20 + 8 unequal charges on the sphere S² with the inverse-cube repulsion 1/r³

28 classical particles lie on the unit sphere in ℝ³: 20 of kind A with charge q = 1 and 8 of kind B with charge q = 6. A pair at chord distance r has the energy qq′ times 1/r³. Enclose the lowest total energy E₀.

Bounds are rounded outwards (lower ones down, upper ones up). Unless stated otherwise, gaps come from the printed bounds.

With t = x·y = 1 − r²/2, two unit charges have f(t) = 1/(2 − 2t)^(3/2). The zonal polynomials of S² are P₁ = t, P₂ = (3t² − 1)/2, P₃ = (5t³ − 3t)/2, P₄ = (35t⁴ − 30t² + 3)/8, … By the addition theorem, Σ_ij z_i z_j P_k(t_ij) ≥ 0 for any weights z.

First take z = q. Then any h = Σ c_k P_k ≤ f with c₁, c₂, … ≥ 0 gives E₀ ≥ [4624c₀ − 308h(1)]/2, as Σq = 68 and Σq² = 308. That is the Delsarte–Yudin problem for M = 1156/77 ≈ 15.013 equal particles. If their low multipoles vanished, a particle's partners would have Σ t^j = M⟨t^j⟩ − 1, with the uniform average ⟨t^j⟩, that is −1, 4.0043, −1, 2.0026, −1, 1.1447, … The best h of degree m touches f at the nodes t of their Gauss or Radau rule, with weights w, and proves 154 Σ w f. The table uses the unrounded t and w.
m | t (w) | f(t) | lower bound
1 | −0.071 (14.01) | 0.3188 | 688
2 | −1 (3.44), 0.231 (10.57) | 0.1250, 0.5242 | 919
3 | −0.621 (6.75), 0.439 (7.26) | 0.1713, 0.8422 | 1120
4 | −1 (1.43), −0.385 (6.75), 0.519 (5.84) | 0.1250, 0.2168, 1.060 | 1205
5 | −0.835 (3.1), −0.216 (5.77), 0.553 (5.14) | 0.1422, 0.2636, 1.181 | 1237

A single h touches f at the same t for all pairs, whatever their charges. Instead give pairs of the kinds a and b their own h_ab = c_ab + Σ G_k[a, b] P_k ≤ f. If the matrices G_k are positive semidefinite, each multipole term T_k = ½ Σ_ij q_i q_j G_k[a_i, a_j] P_k(t_ij) is nonnegative, and E is a constant plus Σ_pairs qq′(f − h_ab) + Σ T_k. A certificate of degree 4, checked in interval arithmetic, is
h_AA = 0.9019 + 2.128 P₁ + 2.195 P₂ + 1.835 P₃ + 0.991 P₄
h_AB = 0.8559 + 1.595 P₁ + 1.417 P₂ + 0.913 P₃ + 0.36 P₄
h_BB = 0.7389 + 1.196 P₁ + 0.915 P₂ + 0.464 P₃ + 0.131 P₄
The G_k pass an exact positivity test, with determinants 0.0011, 0.00054, 0.018, 0.00022. The constant is qq′c_ab for each pair, less ½q² Σ_k G_k[a, a] for each particle:
E₀ ≥ 190 × 0.9019 + 960 × 0.8559 + 1008 × 0.7389 − 10 × 7.149 − 144 × 2.706 = 1276.6822.

Semidefinite programs give the best certificates. The middle columns are the dual optimum's nearest shell with at least 0.05 partners, as t (partners), and are uncertified.
degree | A around A | A around B | B around B | lower bound | seconds
1 | 0.033 (19) | −0.041 (20) | −0.12 (7) | 691 | 0.09
2 | 0.372 (13.12) | 0.273 (15.71) | 0.159 (5.18) | 930 | 0.1
4 | 0.714 (8.23) | 0.582 (7.48) | 0.403 (3.39) | 1278 | 0.2
6 | 0.818 (4.31) | 0.66 (6.45) | 0.408 (2.95) | 1405.2 | 0.3
9 | 0.84 (2.38) | 0.699 (6.59) | 0.45 (1.37) | 1448.9 | 0.4
15 | 0.835 (2.26) | 0.708 (6.47) | 0.471 (0.88) | 1453.76 | 0.8
24 | 0.835 (2.26) | 0.708 (6.47) | 0.472 (0.87) | 1453.78 | 1.4

The best of 800 numerical descents (point group C1) has its nearest pairs in these ranges (up to four in a row).
pairs | t (partners) | energy of all such pairs
A around A | 0.86 to 0.78 (2.6), 0.58 to −0.16 (8.9), −0.23 to −0.61 (4.1), −0.74 to −1 (3.4) | 204.04
A around B | 0.75 to 0.62 (5.88), 0.41 to 0.13 (3.75), −0.1 to −0.75 (8.75), −0.81 to −0.96 (1.63) | 838.47
B around B | 0.51 to 0.46 (1.25), 0.19 to 0.01 (3), −0.36 to −0.46 (1), −0.76 to −0.85 (1.5) | 419.69
So 1453.78 ≤ E₀ ≤ 1462.20. Relative to the upper bound, the gap is 15% with a single h of degree 5, and with matrices 53% at degree 1, 36% at 2, 13% at 4, 3.9% at 6, 0.91% at 9, 0.58% at 15 and 0.58% at 24.

From unrounded values, the last gap comes from f − h on AB pairs (26%), T₂ (16%), f − h on AA pairs (12%), T₃ (8%) and other terms, each no larger (38% in all). In the degree-24 certificate, the top eigenvectors of G₁, G₂, …, times the charges, weight a B 3.64, 3.05, 2.42, 1.76, 1.09, 0.4, −0.27, −0.9 times as much as an A, against the charge ratio 6.